Local-energy lower bounds in the singlet M = 0⁺ sector of charges −1, −1, +3/2 with masses 1, 1, 0.5 in a plane

Particles 1, 2 and 3 have charges −1, −1, +3/2 and masses 1, 1, 0.5, and move in a continuous plane, with 1/r potentials. The first two are identical, with spin ½. With ħ = 1,
H = p₁²/2 + p₂²/2 + p₃² − 1.5/r₁ − 1.5/r₂ + 1/r₁₂,
where r₁ and r₂ are measured from particle 3 and p₃ = −p₁ − p₂.
The singlet M = 0⁺ sector has angular momentum 0, even parity under reflection and symmetry in the positions of 1 and 2. Its continuum starts at E∞ = −1.5, the 1s energy of the pair (1, 3), whose reduced mass is 1/3. Bound the bottom E₁ of its spectrum from below without knowing any higher level, with gaps relative to the binding energy B = E∞ − E₁.

Bounds and the final range are rounded outwards (lower ends down, upper ends up). Gaps come from the printed numbers.

Barta's inequality. Take φ = exp(−S), which needn't be normalizable. Writing ψ = φf gives ⟨H⟩ = ∫ |φ|² Σᵢ|∇ᵢf|²/(2mᵢ) + ⟨Hφ/φ⟩, so E₁ is at least the infimum of the local energy Hφ/φ = V + Σᵢ(ΔᵢS − |∇ᵢS|²)/(2mᵢ). The poles of the potential V cancel if S's slope in each distance is exactly that pair's reduced mass times its attraction, divided by ½ (in a plane), here (1/3) × 1.5/0.5 and −0.5 × 1/0.5. That gives S₀ = r₁ + r₂ − r₁₂ and, with θᵢ the angle at particle i,
Hφ/φ = −4 + cos θ₁ + cos θ₂ − 2 cos θ₃.
This is least on a straight line, since a stationary triangle would need all three cosines' coefficients to share a strict sign. With particle 1, 2 or 3 in the middle it is −6, −6 or 0, so E₁ ≥ −6. Dropping the repulsion and p₃² gives −9, which is worse. From above, 154 Hylleraas terms give E₁ ≤ −2.0810, which sets the scale B ≈ 0.5810.

Cubic corrections. Take S = S₀ + P/(ℓ² + r₁² + r₂²) with ℓ = 2, where the cubic P leaves those slopes unchanged wherever two particles meet. Hφ/φ is concave in P, so the best P solves a convex problem. Its terms were dropped one at a time, always the one least missed on a sample of triangles. The table admits them in the reverse order, and gives the best bound so far:
term added | E₁ ≥ | gap/B
r₁₂² | −6 | 6.7
(r₁ + r₂)(r₁r₂ − r₁₂²) | −4.57 | 4.3
(r₁³ + r₂³) | −4.28 | 3.8
r₁₂³ | −4.22 | 3.7
[r₁r₂(r₁ + r₂ − r₁₂) + r₁₂(r₁² + r₂²)/2] | −3.81 | 3.0
(r₁² + r₂²) | −3.72 | 2.8
With all the terms, ℓ = 0.4 gives −4.69, ℓ = 0.8 gives −4.17 and ℓ = 4 gives −4.21.

Certificates. Clearing denominators turns Hφ/φ − E into a polynomial of degree 11, and its Bernstein coefficients are checked to be nonnegative on boxes of size and shape that cover all triangles, however large. With P's coefficients rounded, which can cost a little,
P = 2.2r₁₂² − 0.31(r₁ + r₂)(r₁r₂ − r₁₂²) proves E₁ ≥ −4.59;
P = 2.1r₁₂² − 0.14(r₁³ + r₂³) − 0.24(r₁ + r₂)(r₁r₂ − r₁₂²) proves E₁ ≥ −4.3;
P = 0.291(r₁² + r₂²) + 2.3r₁₂² − 0.839(r₁³ + r₂³) − 0.732r₁₂³ − 1.02(r₁ + r₂)(r₁r₂ − r₁₂²) + 1.33[r₁r₂(r₁ + r₂ − r₁₂) + r₁₂(r₁² + r₂²)/2] proves E₁ ≥ −3.73. On a few triangles, the local energy of S₀ compares as follows with that for the last P, whose three parts use the unrounded slopes:
r₁, r₂, r₁₂ | Hφ/φ for S₀ | S's three slopes | V | terms linear in S | quadratic term | Hφ/φ
0.7, 1.4, 1.4 | −3.4 | 0.969, 0.593, 0.312 | −2.5 | 2.1 | −2.6 | −3.0
0.7, 1.4, 2.1 | 0 | 1.04, 0.655, 0.442 | −2.7 | 1.9 | −1.9 | −2.7
0.7, 3.5, 2.8 | −6.0 | 1.02, −0.0390, 0.486 | −2.2 | 2.3 | −1.2 | −1.1
0.7, 3.5, 4.2 | 0 | 1.14, 0.0288, 0.301 | −2.3 | 2.3 | −2.3 | −2.3
1.4, 7, 7 | −3.1 | 1.11, −0.0139, 0.190 | −1.143 | 1.067 | −1.893 | −1.969
2.8, 3.5, 0.7 | −6.0 | 0.895, 0.509, −0.524 | 0.4643 | 0.3502 | −2.9769 | −2.1624

What holds the cubic bound down at ℓ = 2. The dual optimum (uncertified) is a distribution over the triangles where Hφ/φ is least, here with r₁ ≤ r₂. Each row merges nearby triangles and shows the heaviest:
weight | r₁, r₂, r₁₂
38% | 0.490, 0.490, ≈ 0 (flat)
32% | 1.36, 1.36, 2.45
12% | infinitely large, as 1.00 : 1.00 : ≈ 0 (flat)
9% | infinitely large, as ≈ 0 : 1.00 : 1.00 (flat)
9% | ≈ 0, 1.13, 1.13 (flat)
< 1% | all others

Higher degrees. Take S = S₀ + P/(ℓ² + r₁² + r₂²)ⁿ, with P of degree 2n + 1 and ℓ from a coarse scan:
n | coefficients | ℓ | E₁ ≥ | gap/B | seconds
1 | 6 | 2 | −3.72 | 2.8 | 0.3
2 | 23 | 2 | −2.406 | 0.56 | 1
3 | 55 | 1 | −2.1615 | 0.14 | 8
4 | 106 | 0.8 | −2.1037 | 0.039 | 30
So −2.1037 ≤ E₁ ≤ −2.0810. The binding energy lies between 0.5810 and 0.6037.